Stability against breakup of d μ⁺ e⁻ e⁻

Four point charges move in continuous three-dimensional space, with H = Σ pᵢ²/2mᵢ + Σᵢ<ⱼ qᵢqⱼ/rᵢⱼ and ħ = 1. Particles 1 to 4 are d, μ⁺, e⁻, e⁻, with charges +1, +1, −1, −1 and masses 3670.5, 206.77, 1, 1 in electron masses, so that energies are in hartree. Only Coulomb forces act, and nothing decays. E is the bottom of the spectrum, at zero total momentum, with identical particles symmetric in space. Labels such as 13 name groups of particles. Is there a bound state, and by how much?

All bounds are rounded outwards (lower ones down, upper ones up), with T and the required −V rounded up. Percentages come from the printed numbers and, except the first trial function's, are rounded down.

By the HVZ theorem the continuum starts at the lowest breakup into two fragments. A trial energy proves binding only against lower bounds on those. A fragment with no attraction counts as 0, and a pair with attraction −g/r and ν = 1/mᵢ + 1/mⱼ has −g²/(2ν). Triples are bounded below by a verified local energy (Barta) or by their pairs. Upper bounds come from Gaussians or from their own breakups. Rounded outwards:
13 (d e⁻), 14: g = 1, ν = 1/3670.5 + 1, energy [−0.49987, −0.49986]
23 (μ⁺ e⁻), 24: g = 1, ν = 1/206.77 + 1, energy [−0.49760, −0.49759]
123 (d μ⁺ e⁻), 124: [−0.59140, −0.58984], at least 17% below its pair 13
134 (d e⁻ e⁻): [−0.53032, −0.52759], at least 5.5% below its pair 13
234 (μ⁺ e⁻ e⁻): [−0.52777, −0.52505], at least 5.5% below its pair 23

The breakups, up to symmetry, are:
fragments | their charges | energy
13 + 24 | 0, 0 | [−0.99747, −0.99745]
123 + 4 | +1, −1 | [−0.59140, −0.58984]
134 + 2 | −1, +1 | [−0.53032, −0.52759]
234 + 1 | −1, +1 | [−0.52777, −0.52505]
12 + 34 | +2, −2 | 0
The lowest is 13 + 24.

A first trial function is exp(−Σ aᵢⱼrᵢⱼ²), with a₁₃ = a₁₄ = 0.12, a₂₃ = a₂₄ = 0.12 and the rest zero. Its kinetic energy is (3/2)Σaν ≈ (3/2)(2 × 0.12 × 1.000 + 2 × 0.12 × 1.005) ≈ 0.722. Each ⟨1/r⟩ is √(8/(πΩ)), where Ω is the pair's resistance in a network of conductances aᵢⱼ: Ω₁₂ = 8.333, Ω₁₃ = Ω₁₄ = 6.250, Ω₂₃ = Ω₂₄ = 6.250, Ω₃₄ = 8.333. The potential energy is 0.5528 − 2 × 0.6383 − 2 × 0.6383 + 0.5528 ≈ −1.448. The total, about −0.726, is 27% short of −0.99747.

Sums of such Gaussians, symmetrized and with every aᵢⱼ locally optimized as a random search adds terms, under a growing cap on their widths, give in ball arithmetic the upper bounds U. Margins are relative, and rounded down.
Gaussians | U | margin below −0.99747 | seconds
1 | −0.871 | −12.7% | 0.05
3 | −1.007 | 0.955% | 0.1
8 | −1.110 | 11.2% | 0.7
20 | −1.13975 | 14.2% | 1.8
60 | −1.14899 | 15.1% | 4.1
200 | −1.15070 | 15.3% | 15

U first passes −0.99747 with three Gaussians. The system is bound, by at least 0.153. A separate comparison with the clamped-nuclei curve of H₂ gives E ≥ −1.1535, so the binding energy is at most 0.157.

In the last trial state (⟨1/r⟩ is rounded so as to raise the energy, and ⟨r⟩ is uncertified):
pairs | qᵢqⱼ | ⟨1/r⟩ | ⟨r⟩ | ⟨r⟩ of the pair alone
12 | +1 | 0.68285 | 1.51 | –
13, 14 | −1 | 0.88997 | 1.60 | 1.50
23, 24 | −1 | 0.88677 | 1.61 | 1.51
34 | +1 | 0.56963 | 2.24 | –
Its potential energy is thus V ≤ −2.3010, and its kinetic energy is found to be T ≤ 2.4636/m₁ + 2.4408/m₂ + 0.56893/m₃ + 0.56893/m₄. For other masses the same state, best dilated, gives E ≤ −V²/(4T). That proves binding if it's below each breakup whose fragments don't have opposite charges, since a 1/r tail binds any that do. For example:
change | T | E ≤ | those breakups ≥ | verdict
m₂ × 0.5 | 1.1622 | −1.1389 | −0.9951 (13 + 24) | bound
m₂ × 0.9 | 1.1517 | −1.1493 | −0.9972 (13 + 24) | bound
m₂ × 1.1 | 1.1493 | −1.1517 | −0.9977 (13 + 24) | bound
m₂ × 2 | 1.1445 | −1.1565 | −0.9987 (13 + 24) | bound
m₃ × 0.5 | 1.7193 | −0.7698 | −0.7493 (14 + 23) | bound
m₃ × 0.9 | 1.2136 | −1.0906 | −0.9480 (14 + 23) | bound
m₃ × 1.1 | 1.0987 | −1.2047 | −1.0475 (13 + 24) | bound
m₃ × 2 | 0.86588 | −1.5286 | −1.4971 (13 + 24) | bound
At the original masses it's enough that −V ≥ 2.1425 > √(4 × 1.1504 × 0.99747). The repulsions add up to at most 1.253 and can only raise thresholds, so they could all be 12% stronger.